A stack of three layers of electrons

Fermions with the Coulomb interaction fill parallel planes, each with density 1/(πr_s²) and a neutralizing background in that plane, with no tunnelling. In Hartree units, we bound the ground-state energy per particle, ε, for d = 0.4, 0.8 and 2.

Layer | Height z | Charge | r_s | Flavours | Principal masses
1 | 0 | −1 | 0.6 | 2 | 5, 25
2 | d | −1 | 1 | 2 | 5, 25
3 | 2d | −1 | 1.5 | 2 | 0.5, 4.5

Bounds on ε are rounded outwards (lower ones down, upper ones up). Gaps and the trial's gain come from the printed numbers.

A layer with ν flavours has kinetic energy at least t = 1/(ν m r_s²), and its Fermi sea has the exchange energy −8/(3π√ν r_s), with m the masses' geometric mean and exchange reduced by the ellipse. From above, each layer is independently a sea, a polarized sea or a crystal (a polarized determinant of Gaussians on a triangular lattice). Let x be its share of the particles.

Layer | Share x | t | Exchange | Best state | Kinetic | Potential
1 | 25/38 | 0.124 | −0.961 | polarized | 0.248 | −1.359
2 | 9/38 | 0.0447 | −0.577 | crystal | 0.172 | −0.943
3 | 4/38 | 0.148 | −0.372 | polarized | 0.296 | −0.526
So Σxt = 0.108 and ε ≤ −0.93.

From below (Onsager, Lieb–Narnhofer), smear each charge of layer i, and its background, over a ball of radius Rᵢ, and let zᵢⱼ be the layers' distances. By Newton's theorem that can only lower repulsion. The smeared energy is positive, once the self-energies 3x/(5R) are added. A sheet's potential is −2πn|z|, so unsmearing the backgrounds costs xᵢ⟨|zᵢⱼ + h − h′| − zᵢⱼ⟩/r_s,j² for each ordered pair of layers, h and h′ being heights in their balls. Within a layer that's 18xR/(35r_s²). For hollow shells 3/5 and 18/35 become 1/2 and 2/3.

d = 0.4 | 1 | 2 | 3
R | 0.58 | 0.63 | 0.81
R/r_s | 0.97 | 0.63 | 0.54
self-energy | 0.681 | 0.226 | 0.078
own background | 0.545 | 0.077 | 0.019
The overlap 1–2 (0.58 + 0.63 > 0.4) costs 0.077, 2–3 (0.63 + 0.81 > 0.4) costs 0.021 and 1–3 (0.58 + 0.81 > 0.8) costs 0.005. So ε ≥ 0.108 − 0.985 − 0.641 − 0.103, which certifies −1.63.

d = 0.8 | 1 | 2 | 3
R | 0.63 | 0.81 | 1.12
R/r_s | 1.1 | 0.81 | 0.75
self-energy | 0.627 | 0.175 | 0.056
own background | 0.592 | 0.099 | 0.027
The overlap 1–2 (0.63 + 0.81 > 0.8) costs 0.015 and 2–3 (0.81 + 1.12 > 0.8) costs 0.011. The remaining overlap 1–3 costs less than 0.001. So ε ≥ 0.108 − 0.858 − 0.718 − 0.027, which certifies −1.50.

d = 2 | 1 | 2 | 3
R | 0.65 | 1.07 | 1.57
R/r_s | 1.1 | 1.1 | 1.0
self-energy | 0.607 | 0.133 | 0.040
own background | 0.611 | 0.130 | 0.038
The overlap 2–3 costs less than 0.001. So ε ≥ 0.108 − 0.780 − 0.779 − 0.001, which certifies −1.46.

ε ≥ | d = 0.4 | d = 0.8 | d = 2
equal shells | −1.71 (R = 0.49) | −1.59 (R = 0.56) | −1.57 (R = 0.6)
unequal shells | −1.70 | −1.56 | −1.52
unequal balls | −1.63 | −1.50 | −1.46
best gap/1.04, the trial's gain over Σxt | 67% | 55% | 51%